Bound states of a waveguide link with two leads

· · A B · · · · ·
· · · C · D · E ·
· F · G H I J K L
M N O P · Q · · ·
· · R · · · · · ·
· S T → · · · · ·
· · ↓ · · · · · ·

A to T are unit squares. Each arrow continues its row or column to infinity. With hard walls, bound the eigenvalues λₙ of −∇² below the continuum.

Bounds are rounded outwards (lower ones down, upper ones up). Gaps and binding energies come from the printed numbers.

The leads are 1 wide, so the continuum's edge is π² = 9.869604. Cutting off the leads and separating these pieces, with Neumann conditions on all sides that aren't entirely wall, can only lower any level that lies below the edge:

piece | size | hard on | levels/π²
AB | 2×1 | left, right, top | (1/2)² + (1/2)² = 1/2; too high: 1 + (1/2)² = 5/4
C, R | 1×1 | left, right | too high: 1 + 0 = 1
D | 1×1 | left, right, top | too high: 1 + (1/2)² = 5/4
EK, FN | 1×2 | bottom, top | 0 + (1/2)² = 1/4; too high: 0 + 1 = 1
G | 1×1 | left | (1/2)² + 0 = 1/4; too high: (1/2)² + 1 = 5/4
H, J | 1×1 | bottom, top | too high: 0 + 1 = 1
I, T | 1×1 | no side | 0 + 0 = 0; too high: 0 + 1 = 1
L | 1×1 | right, bottom, top | too high: (1/2)² + 1 = 5/4
M, S | 1×1 | left, bottom, top | too high: (1/2)² + 1 = 5/4
O | 1×1 | top | 0 + (1/2)² = 1/4; too high: 1 + (1/2)² = 5/4
P | 1×1 | right, bottom | (1/2)² + (1/2)² = 1/2; too high: (1/2)² + (3/2)² = 5/2
Q | 1×1 | left, right, bottom | too high: 1 + (1/2)² = 5/4

With eight values below 1, at most eight levels lie there. Hard walls around GHIJKL give 37/36, too high to show binding.

Cut each lead off. A hard wall at the cut raises the levels. A Robin wall with the coefficient κ = √(t − ε), where t is that lead's threshold, can only lower any level that lies below the energy ε. With ε at the edge, finite elements (Lehmann–Goerisch from below, Ritz from above) bracket the count:

lead kept, in widths | Robin levels ≥ | hard levels ≤ | count | time
0 | 3.133, 6.522, 7.058, 7.903, 8.173, 9.260, 9.702, 11.80 | 6.524, 7.044, 7.901, 8.174, 9.125, 9.547, 9.960 | 6 to 7 | 0.7 s
1/2 | 6.183, 6.523, 7.088, 7.905, 8.173, 9.276, 9.716, 11.94 | 6.523, 6.821, 7.212, 7.911, 8.174, 9.293, 9.731, 12.17 | 7 | 0.7 s
3/2 | 6.480, 6.528, 7.111, 7.906, 8.172, 9.279, 9.716, 10.52 | 6.496, 6.533, 7.115, 7.908, 8.174, 9.284, 9.722, 12.00 | 7 | 0.7 s

Putting ε at each level gives the lower bounds below, and trial tails that decay at the rate κ give the upper ones. Binding is the edge minus the upper bound.

n | κ | lower | upper | binding/edge | gap/binding
1 | 1.838 | 6.48831 | 6.48858 | 34.3% | 0.0080%
2 | 1.827 | 6.53005 | 6.53031 | 33.8% | 0.0078%
3 | 1.66 | 7.11262 | 7.11318 | 27.9% | 0.020%
4 | 1.4 | 7.90725 | 7.90752 | 19.9% | 0.014%
5 | 1.302 | 8.17340 | 8.17373 | 17.2% | 0.019%
6 | 0.7666 | 9.28149 | 9.28169 | 5.96% | 0.034%
7 | 0.3876 | 9.71893 | 9.71925 | 1.52% | 0.21%

So exactly seven levels lie below the edge. The maps give the trial probabilities in percent (uncertified), with the sign of ψ, or ± where both signs matter.

n = 1, with 13% in the leads:
 ·  · <1 <1  ·  ·  ·  ·  ·
 ·  ·  · <1  ·  1  · <1  ·
 · <1  ·  1  2  9  1 <1 <1
<1  2  4  1  ·  1  ·  ·  ·
 ·  ·  9  ·  ·  ·  ·  ·  ·
 ·  5 51  ·  ·  ·  ·  ·  ·

n = 2, with 3% in the leads:
  ·   ·  <1  <1   ·   ·   ·   ·   ·
  ·   ·   ·  <1   ·  +6   ·  <1   ·
  ·  <1   ·  +1  +8 +55  +7  +1  <1
 <1  <1  <1  <1   ·  +6   ·   ·   ·
  ·   ·  −1   ·   ·   ·   ·   ·   ·
  ·  −1 −11   ·   ·   ·   ·   ·   ·

n = 3, with 2% in the leads:
  ·   ·  <1  <1   ·   ·   ·   ·   ·
  ·   ·   ·  +1   ·  <1   ·  <1   ·
  ·  +3   · +11  +1  −2  <1  <1  <1
 +2 +21 +32 +14   ·  <1   ·   ·   ·
  ·   ·  +4   ·   ·   ·   ·   ·   ·
  ·  −1  −6   ·   ·   ·   ·   ·   ·

n = 4, with under 1% in the leads:
  ·   ·  <1  +1   ·   ·   ·   ·   ·
  ·   ·   ·  +8   ·  <1   ·  −1   ·
  ·  −4   · +38  +8  −1  −1  −3  <1
 −2 −19  −5  +8   ·  <1   ·   ·   ·
  ·   ·  −1   ·   ·   ·   ·   ·   ·
  ·  <1  <1   ·   ·   ·   ·   ·   ·

n = 5, with under 1% in the leads:
  ·   ·  <1  <1   ·   ·   ·   ·   ·
  ·   ·   ·  <1   ·  <1   · +14   ·
  ·  <1   ·  +2  <1  −3  +8 +62  +9
 <1  −1  <1  +1   ·  <1   ·   ·   ·
  ·   ·  <1   ·   ·   ·   ·   ·   ·
  ·  <1  <1   ·   ·   ·   ·   ·   ·

n = 6, with 1% in the leads:
  ·   ·  +5 +17   ·   ·   ·   ·   ·
  ·   ·   · +12   ·  <1   ·  <1   ·
  ·  +6   ·  +4  +1  <1  <1  <1  <1
 +5 +21 −15  −8   ·  <1   ·   ·   ·
  ·   ·  −5   ·   ·   ·   ·   ·   ·
  ·  <1  <1   ·   ·   ·   ·   ·   ·

n = 7, with 1% in the leads:
  ·   · +13 +39   ·   ·   ·   ·   ·
  ·   ·   · +10   ·  <1   ·  <1   ·
  ·  −2   ·  −8  −4  <1  <1  <1  <1
 −2  −7  +9  ±1   ·  <1   ·   ·   ·
  ·   ·  +4   ·   ·   ·   ·   ·   ·
  ·  <1  <1   ·   ·   ·   ·   ·   ·